A particle in a polyiamond of 44 triangles

·· ▲A ▼B ▲C ·· ·· ·· ·· ·· ··
▲D ▼E ▲F ▼G ▲H ▼I ▲J ▼K ▲L ▼M
▼N ▲O ▼P ▲Q ▼R ▲S ▼T ▲U ▼V ··
▲W ▼X ▲Y ▼Z ▲a ▼b ▲c ▼d ▲e ··
▼f ▲g ▼h ▲i ▼j ▲k ▼l ▲m ▼n ··
·· ▼o ▲p ▼q ▲r ·· ·· ·· ·· ··

These equilateral triangles of side 1 are joined along their common edges. Bound the lowest eigenvalue λ₁ of the continuum −∇² with hard walls. Which corners limit the accuracy?

Bounds are rounded outwards (lower ones down, upper ones up), and the tabulated levels μ are rounded down. Gaps come from the printed bounds.

The area is 11√3, so Faber–Krahn gives λ₁ ≥ 0.9535. Along the three lattice directions, chord lengths ℓ are at most (5, 5, 5) in H, Q, R, S, Y, Z, a, b, h, i and j; (5, 5, 4) in F, G, I, J, O, P, T, X, c, k and l; (5, 4, 4) in U and d. Each chord costs at least π²/ℓ², |∇ψ|² is 2/3 of the three squared derivatives' sum, and no triangle, listed or not, has a smaller Σ1/ℓ² than the first, so λ₁ ≥ (2π²/3)(1/25 + 1/25 + 1/25) ≥ 0.7895.

Crouzeix–Raviart functions are linear on each triangle and match only at edge midpoints. Their lowest level μ obeys μu = 16u − 4s, where s sums u over the other edges of an edge's two triangles. By Collatz–Wielandt, the largest s/u for any positive u on the 56 inner edges bounds μ from below:

edge | u | s | s/u ≤
AB | 9 | 21 + 11 = 32 | 3.556
AE | 21 | 9 + 22 + 44 = 75 | 3.572
BC | 11 | 9 + 32 = 41 | 3.728
CG | 32 | 11 + 53 + 55 = 119 | 3.719
DE | 22 | 21 + 16 + 44 = 81 | 3.682
DN | 16 | 22 + 37 = 59 | 3.688
EF | 44 | 21 + 22 + 53 + 67 = 163 | 3.705
FG | 53 | 32 + 44 + 67 + 55 = 198 | 3.736
FP | 67 | 44 + 53 + 66 + 87 = 250 | 3.732
GH | 55 | 32 + 53 + 44 + 76 = 205 | 3.728
HI | 44 | 55 + 76 + 33 = 164 | 3.728
HR | 76 | 55 + 44 + 94 + 90 = 283 | 3.724
IJ | 33 | 44 + 27 + 52 = 123 | 3.728
JK | 27 | 33 + 52 + 14 = 99 | 3.667
JT | 52 | 33 + 27 + 77 + 56 = 193 | 3.712
KL | 14 | 27 + 8 + 15 = 50 | 3.572
LM | 8 | 14 + 15 = 29 | 3.625
LV | 15 | 14 + 8 + 32 = 54 | 3.600
NO | 37 | 16 + 66 + 56 = 138 | 3.730
OP | 66 | 67 + 37 + 56 + 87 = 247 | 3.743
OX | 56 | 37 + 66 + 38 + 68 = 209 | 3.733
PQ | 87 | 67 + 66 + 94 + 98 = 325 | 3.736
QR | 94 | 76 + 87 + 98 + 90 = 351 | 3.735
QZ | 98 | 87 + 94 + 89 + 96 = 366 | 3.735
RS | 90 | 76 + 94 + 77 + 90 = 337 | 3.745
ST | 77 | 52 + 90 + 90 + 56 = 288 | 3.741
Sb | 90 | 90 + 77 + 92 + 78 = 337 | 3.745
TU | 56 | 52 + 77 + 32 + 47 = 208 | 3.715
UV | 32 | 15 + 56 + 47 = 118 | 3.688
Ud | 47 | 56 + 32 + 56 + 31 = 175 | 3.724
WX | 38 | 56 + 17 + 68 = 141 | 3.711
Wf | 17 | 38 + 24 = 62 | 3.648
XY | 68 | 56 + 38 + 89 + 71 = 254 | 3.736
YZ | 89 | 98 + 68 + 71 + 96 = 333 | 3.742
Yh | 71 | 68 + 89 + 48 + 60 = 265 | 3.733
Za | 96 | 98 + 89 + 92 + 80 = 359 | 3.740
ab | 92 | 90 + 96 + 80 + 78 = 344 | 3.740
aj | 80 | 96 + 92 + 62 + 48 = 298 | 3.725
bc | 78 | 90 + 92 + 56 + 52 = 290 | 3.718
cd | 56 | 47 + 78 + 52 + 31 = 208 | 3.715
cl | 52 | 78 + 56 + 34 + 26 = 194 | 3.731
de | 31 | 47 + 56 + 11 = 114 | 3.678
en | 11 | 31 + 10 = 41 | 3.728
fg | 24 | 17 + 48 + 23 = 88 | 3.667
gh | 48 | 71 + 24 + 23 + 60 = 178 | 3.709
go | 23 | 24 + 48 + 12 = 84 | 3.653
hi | 60 | 71 + 48 + 62 + 43 = 224 | 3.734
ij | 62 | 80 + 60 + 43 + 48 = 231 | 3.726
iq | 43 | 60 + 62 + 20 + 17 = 159 | 3.698
jk | 48 | 80 + 62 + 34 = 176 | 3.667
kl | 34 | 52 + 48 + 26 = 126 | 3.706
lm | 26 | 52 + 34 + 10 = 96 | 3.693
mn | 10 | 11 + 26 = 37 | 3.700
op | 12 | 23 + 20 = 43 | 3.584
pq | 20 | 43 + 12 + 17 = 72 | 3.600
qr | 17 | 43 + 20 = 63 | 3.706

So μ ≥ 16 − 4×337/90 = 46/45, from RS and Sb. Liu's bound 1/λ₁ ≤ 1/μ + (0.1893h)² allows for what such functions miss on triangles of side h. With h = 1 it gives λ₁ ≥ 0.9861. From above, take a continuous piecewise linear ψ with these values on the lattice with h = 1/2, where dots lie on the wall:

         ·   ·   ·
       ·   2   2   ·
     ·   3   5   5   ·   ·   ·   ·   ·   ·   ·
   ·   4   8  10   9   7   6   4   3   1   ·
 ·   3   8  12  14  14  12  10   6   3   ·
   ·   6  12  16  18  17  14  10   5   ·
     ·   9  15  18  19  17  13   8   ·
   ·   6  12  16  18  17  14  10   5   ·
 ·   3   8  12  14  14  12  10   6   2   ·
   ·   4   8  10   9   8   6   4   2   ·
     ·   4   6   5   ·   ·   ·   ·   ·
       ·   2   3   1   ·
         ·   ·   ·   ·   ·

With Σψ² = 6955 and Σψψ′ = 19287 over neighbouring pairs, λ₁ ≤ 32(20865 − 19287)/(20865 + 19287) ≤ 1.258. On finer meshes, the same two methods give:

h | edges | μ | lower | upper | gap/upper | time
1/2 | 244 | 1.152 | 1.140 | 1.247 | 8.6% | 10 ms
1/4 | 1016 | 1.1766 | 1.173 | 1.210 | 3.1% | 20 ms
1/8 | 4144 | 1.185 | 1.184 | 1.198 | 1.2% | 70 ms
1/16 | 16736 | 1.1889 | 1.1887 | 1.1934 | 0.39% | 0.9 s (also bounding λ₂ to λ₅)

The finest mesh also proves λ₂ ≥ ρ = 2.66. For a normalized trial state u of energy Λ < ρ and a field σ with div σ = −Λu, let η² = ∫|σ − ∇u|². Lehmann–Goerisch gives 1/λ₁ ≤ 1/Λ + ρη²/(Λ²(ρ − Λ)).

degree | triangles | η² | lower | upper Λ | gap/upper | time
2 | 176 | 0.0081 | 1.182 | 1.197 | 1.3% | 10 ms
4 | 176 | 0.00185 | 1.1888 | 1.1922 | 0.29% | 20 ms
2 | 272, graded | 0.0012 | 1.1899 | 1.1921 | 0.18% | 20 ms
4 | 368, graded | 9.0×10⁻⁶ | 1.190985 | 1.191002 | 0.0014% | 50 ms

At a corner of angle θ, ψ grows as r to the power 180°/θ. With degree 4 and no grading, the small triangles that touch singular corners hold these shares of η²:

corner shared by | angle | exponent | share
ijkqr | 300° | 3/5 | 65.6%
NOWX | 240° | 3/4 | 12.8%
CGHI | 240° | 3/4 | 12.7%
UVde | 240° | 3/4 | 8.4%
the other seven together | – | – | 0.2%

The rest of the mesh holds 0.3%.